The saturation field of the extended Hubbard model on the square lattice

Spin-½ electrons move on an infinite two-dimensional lattice. The bond vectors, in the lattice basis, are (1,0), (0,1). Each site has four bonds.

  H = Σ_bonds [−t T_ij + V n_i n_j] + Σ_sites U d_i,

with T_ij = Σ_σ (c†_iσ c_jσ + h.c.), n_i = n_i↑ + n_i↓ and d_i = n_i↑ n_i↓. Here t = 1, V = 1 and U = 8. There is n = 1 electron per site. A field adds −ω times the total Sᶻ. What is the least ω = ω_c at which the state with all spins up is a ground state?

Bounds are rounded outwards (lower ones down, upper ones up), and Lanczos's values of Δ up; a tiny safety margin can shift even round values. Percentages come from the printed bounds.

A lower bound on ω_c. The polarized state cannot hop, and is an eigenstate of H with energy 2 per site. If one flipped spin changes H by Δ, a dilute gas of them wins for ω < −Δ. Apply S⁻_i, summed over the cells R with phase exp(ik·R) at k = (π, π). Lanczos's recursion from this state has the diagonal elements 0, 7, 8, 8, 8 and squared couplings 16, 20, 15.2, 1636/95. Two vectors give Δ = 3.5 − √(12.25 + 16) ≤ −1.8150, and further ones −2.2074, −2.2822 and −2.2997.
A larger basis has every configuration, up to translation, that H reaches in a few steps from a flip within one site. With 145 of them, the lowest Δ is about 0.000 at k = (0, 0), −0.547 at (0, π/2), −1.054 at (0, π), −0.575 at (π/3, π/3), −1.731 at (2π/3, 2π/3), −1.709 at (π, π/2) and −2.305 at (π, π). At k = (π, π) the proved bounds are:
steps | configurations | ω_c is at least
1 | 5 | 1.8150
2 | 13 | 2.2074
3 | 25 | 2.2846
4 | 41 | 2.3004
6 | 85 | 2.3045
9 | 181 | 2.3047
Going on to 313 configurations adds nothing at this precision.
The flip can also fall apart. A hole at k = (π, π) changes H by at most −8.0000, and a distant down electron at k = (0, 0) by at most 8.0000, which together prove nothing.

An upper bound. Spread the terms of one cell of H − ωSᶻ − μ Σ n_i over equivalent places in a cluster operator h. The whole is then a positive sum of symmetric copies of h, so if all spins up is lowest in each, it is an exact ground state. The table has the least ω for which this was proved, with each type of term's total shared equally and with the shares optimized. Sites are named by position, so 10 is the site at (1,0).
row | sites | bonds | equal weights | optimized | excess over 2.3047 | seconds
(a) | 00 01 | 1 | 6.247 | 6.247 | 171% | <0.1
(b) | 00 01 10 | 2 | 6.040 | 4.745 | 106% | <0.1
(c) | 00 01 10 11 | 4 | 4.214 | 4.214 | 83% | <0.1
(d) | 00 01 02 11 | 3 | 6.999 | 4.001 | 74% | <0.1
(e) | 00 01 02 10 11 | 5 | 4.773 | 3.698 | 60% | 0.3
(f) | 01 10 11 12 21 | 4 | 8.346 | 3.532 | 53% | 0.1
(g) | 00 01 02 10 11 12 | 7 | 4.087 | 3.410 | 48% | 0.6
(h) | 01 02 10 11 12 21 | 6 | 5.892 | 3.321 | 44% | 0.8
(i) | 00 01 02 10 11 12 21 | 8 | 4.876 | 3.141 | 36% | 4

Row (a), with sites numbered from 1 as listed, has bonds 12. At ω = 6.25 and μ = 5, take
  h = −2 T_12 + 8(d_1 + d_2)/2 + 2 n_1 n_2 − 5(n_1 + n_2)/2 − 6.25(Sᶻ_1 + Sᶻ_2)/2.
All spins up has −6.125. With Sᶻ lower by ½, 1, 3/2, … the lowest levels exceed that by about 0.06, 0.002, 3.19, 6.25. So ω_c ≤ 6.25. The table's 6.247 has a separate certificate, not shown, with less rounded coefficients.

Row (b) has bonds 12 13. At ω = 4.75 and μ = 6.595, take
  h = −2(T_12 + T_13)/2 + 6.372 d_1 + 1.628(d_2 + d_3)/2 + 2(n_1 n_2 + n_1 n_3)/2 − 4.718 n_1 − 1.877(n_2 + n_3)/2 − 2.374 Sᶻ_1 − 2.376(Sᶻ_2 + Sᶻ_3)/2.
All spins up has −6.97. The levels exceed that by about 0.02, 0.002, 0.27, 1.08, 3.40, 4.75. So ω_c ≤ 4.75. The table's 4.745 has a separate certificate.

Row (g) has bonds 12 14 23 25 36 45 56. At ω = 3.42 and μ = 8, take
  h = −0.588(T_12 + T_23 + T_45 + T_56)/4 − 0.005(T_14 + T_36)/2 − 1.407 T_25 + 0.721(d_1 + d_3 + d_4 + d_6)/4 + 7.279(d_2 + d_5)/2 + 3.653(n_1 n_2 + n_2 n_3 + n_4 n_5 + n_5 n_6)/4 + 0.21(n_1 n_4 + n_3 n_6)/2 − 1.863 n_2 n_5 − 4.435(n_1 + n_3 + n_4 + n_6)/4 − 3.565(n_2 + n_5)/2 − 0.51(Sᶻ_1 + Sᶻ_3 + Sᶻ_4 + Sᶻ_6)/4 − 2.91(Sᶻ_2 + Sᶻ_5)/2.
All spins up has −7.71. The levels exceed that by about 0.11, 0.002, 0.002, 0.04, 0.002, 0.02, 0.17, 0.30, 0.70, 0.74, 3.01, 3.42. So ω_c ≤ 3.42. The table's 3.410 has a separate certificate.

Row (h) has bonds 12 14 25 34 45 46. At ω = 3.33 and μ = 8.008, take
  h = −0.204(T_12 + T_25)/2 − 1.287(T_14 + T_45)/2 − 0.509(T_34 + T_46)/2 + 2.134(d_1 + d_5)/2 − 0.085 d_2 + 0.729(d_3 + d_6)/2 + 5.222 d_4 − 0.15(n_1 n_2 + n_2 n_5)/2 + 0.04(n_1 n_4 + n_4 n_5)/2 + 2.11(n_3 n_4 + n_4 n_6)/2 − 0.96(n_1 + n_5)/2 + 0.191 n_2 − 2.477(n_3 + n_6)/2 − 4.762 n_4 − 1.241(Sᶻ_1 + Sᶻ_5)/2 − 0.171 Sᶻ_2 − 0.426(Sᶻ_3 + Sᶻ_6)/2 − 1.492 Sᶻ_4.
All spins up has −7.673. The levels exceed that by about 0.004, 0.002, 0.04, 0.14, 0.23, 0.31, 0.54, 0.70, 1.04, 1.20, 3.00, 3.33. So ω_c ≤ 3.33. The table's 3.321 has a separate certificate.

Row (i) is best, and equal weights reach only 4.087. Result: 2.3047 ≤ ω_c ≤ 3.141. So no larger complex can lie more than 0.8363 per flip below the best of the trial states. The upper bound comes from row (i), by a separate certificate that is not shown.